Bounds on the spin states of a ligand-centred triangle of three spin-1 ions

The cluster has eight orbitals and 10 electrons, with model parameters in eV:
- ions A, B and C: orbitals d₁ and d₂ at ε = −2.8; U = 4, J = 0.6
- ligand L: orbitals x and y at ε = 0; no interaction
Each atom has Σ εᵢnᵢ + U Σ nᵢ↑nᵢ↓, plus Kanamori's (U − 5J/2)nᵢnⱼ − 2J Sᵢ·Sⱼ + J(c†ᵢ↑c†ᵢ↓cⱼ↓cⱼ↑ + h.c.) for each pair of its orbitals. The hopping −t Σσ (c†ᵢσ cⱼσ + h.c.) has t = 0.8 for A(d₁)–L(x); t = −0.4 for B(d₁)–L(x) and C(d₁)–L(x); t = 0.69 for B(d₁)–L(y); t = −0.69 for C(d₁)–L(y).

E(S) is this finite model's lowest energy with total spin S, measured from −10.2 eV, the rounded minimum without hopping. Which spin is lowest, and how much of the Hilbert space does a proof need?

Bounds are rounded outwards (lower ones down, upper ones up, after a tiny safety margin that can shift even round values). Differences and percentages come from the printed numbers.

Write n(s) for an atom with n electrons and spin s. The atomic multiplets used below are
- A, B and C: 1(1/2) at −2.8; 2(1) at −3.4; 2(0) at −2.2; 3(1/2) at 0.6
- L: 0 for any filling

Sort the states of spin S into classes by the multiplet on each atom, merging classes that differ by a symmetry of the bond pattern. If a state's parts have lengths xₖ, then ⟨H⟩ ≥ Σ fₖxₖ² − 2Σ τₖₗxₖxₗ, where fₖ is class k's atomic energy and τₖₗ, for l < k, is the norm of the hopping between two classes. So this comparison matrix's lowest eigenvalue bounds E(S) from below. H also conserves the parity of the electron count in each of {A(d₁), B(d₁), C(d₁), L(x), L(y)}, A(d₂), B(d₂) and C(d₂), so each parity sector can have its own matrix, and E(S) is at least the least of their bounds. Numerically a lowest state lies in (odd, odd, odd, odd) for S = 0 and 3. There the matrix has 14 classes for S = 0 and three classes for S = 3.

class | A B C L | f | τ to earlier rows, S = 0 | τ to earlier rows, S = 3 | x² at the bound, S = 0 | true weight
1 | 2(1) 2(1) 2(1) 4(0) | 0 | – | – | 0.806 | 0.892
2 | 2(1) 2(1) 2(0) 4(0) | 1.2 | – | no such state | 0.044 | <10⁻⁵
3 | 2(0) 2(0) 2(0) 4(0) | 3.6 | – | no such state | <10⁻⁵ | <10⁻⁵
4 | 3(1/2) 2(1) 2(1) 3(1/2) | 4 | 1.38 to 1, 0.800 to 2 | 1.38 to 1 | 0.130 | 0.102
5 | 3(1/2) 2(1) 1(1/2) 4(0) | 4.6 | 1.06 to 4 | no such state | 0.007 | 0.002
6 | 3(1/2) 2(1) 2(0) 3(1/2) | 5.2 | 1.13 to 2, 0.566 to 5 | no such state | 0.005 | 0.00008
7 | 3(1/2) 2(0) 1(1/2) 4(0) | 5.8 | 0.980 to 6 | no such state | 0.0002 | <10⁻⁵
8 | 3(1/2) 2(0) 2(0) 3(1/2) | 6.4 | 1.38 to 3, 0.692 to 7 | no such state | 0.00002 | <10⁻⁵
9 | 3(1/2) 3(1/2) 2(1) 2(0) | 8 | 1.31 to 4, 0.692 to 6 | no such state | 0.004 | 0.002
10 | 3(1/2) 3(1/2) 2(1) 2(1) | 8 | 1.06 to 4, 0.799 to 6 | 1.38 to 4 | 0.003 | 0.002
11 | 3(1/2) 3(1/2) 1(1/2) 3(1/2) | 8.6 | 0.893 to 5, 0.893 to 7, 0.800 to 9, 0.980 to 10 | no such state | 0.0005 | 0.00007
12 | 3(1/2) 3(1/2) 2(0) 2(0) | 9.2 | 1.20 to 6, 0.893 to 8, 0.800 to 11 | no such state | 0.0001 | <10⁻⁵
13 | 3(1/2) 3(1/2) 2(0) 2(1) | 9.2 | 0.565 to 6, 1.20 to 8, 0.566 to 11 | no such state | 0.00005 | <10⁻⁵
14 | 3(1/2) 3(1/2) 3(1/2) 1(1/2) | 12 | 0.978 to 9, 1.20 to 10, 0.978 to 12, 0.691 to 13 | no such state | 0.0001 | 0.00006

With their entries unrounded, the matrices' lowest eigenvalues are at least −0.5555 and −0.4525. Next, keep all states below a cut in f. Alone they give an upper bound. Keeping their coupling to the rest, whose own block is replaced by floors from its comparison matrix, gives a lower bound. For S = 0 the cuts keep 1, 10, 174, 589 and 1080 of 1176 states. The last row is a verified diagonalization, and the others took 19 s in all.

method | E(0) | E(1) | E(2) | E(3)
classes by charge alone | ≥ −0.9618 | ≥ −0.8212 | ≥ −0.6669 | ≥ −0.4584
classes by multiplet | ≥ −0.6298 | ≥ −0.6649 | ≥ −0.6475 | ≥ −0.4584
classes by multiplet and parity | ≥ −0.5555 | ≥ −0.5737 | ≥ −0.5710 | ≥ −0.4525
cut at 1 eV | [−0.556, 0.001] | [−0.574, 0.001] | [−0.571, 0.001] | [−0.453, 0.001]
cut at 3 eV | [−0.556, 0.001] | [−0.574, 0.001] | [−0.571, 0.001] | [−0.453, 0.001]
cut at 6 eV | [−0.4947, −0.4373] | [−0.4916, −0.4364] | [−0.4723, −0.4344] | [−0.4525, −0.4315]
cut at 10 eV | [−0.4686, −0.4678] | [−0.4660, −0.4654] | [−0.4607, −0.4602] | [−0.4525, −0.4524]
cut at 16 eV | [−0.4686, −0.4685] | [−0.4660, −0.4659] | [−0.4607, −0.4606] | [−0.4525, −0.4524]
all states | [−0.46854, −0.46853] | [−0.46600, −0.46599] | [−0.46065, −0.46064] | [−0.45246, −0.45245]

For S = 0 the multiplet bound in the sector shown misses the last row's upper end by 0.08697 eV, or 19% of |E(0)|, which measures the gain from hopping. Making the true state's couplings between classes all negative changes nothing, so the slack comes from its parts not attaining the norms and floors. The ground state is a singlet, and the triplet is 2.53 to 2.55 meV higher. Given its upper bound, the rows down to the cut at 10 eV already exclude the other spins shown. Comparing the bounds by multiplet and parity with each other would wrongly favour S = 1.

With every hopping scaled, the bound by multiplet and parity and a numerical eigenvector give these brackets.

factor | E(0) | E(1) | E(2) | E(3) | width/|E(0)|
0.25 | [−0.03019, −0.02983] | [−0.03023, −0.02982] | [−0.03025, −0.02980] | [−0.02977, −0.02976] | 1.2%
0.5 | [−0.1245, −0.1188] | [−0.1252, −0.1186] | [−0.1255, −0.1183] | [−0.11778, −0.11777] | 4.8%
1.5 | [−1.410, −1.032] | [−1.538, −1.021] | [−1.455, −0.998] | [−0.96034, −0.96033] | 37%
2 | [−2.674, −1.789] | [−3.479, −1.764] | [−2.708, −1.707] | [−1.59443, −1.59442] | 49%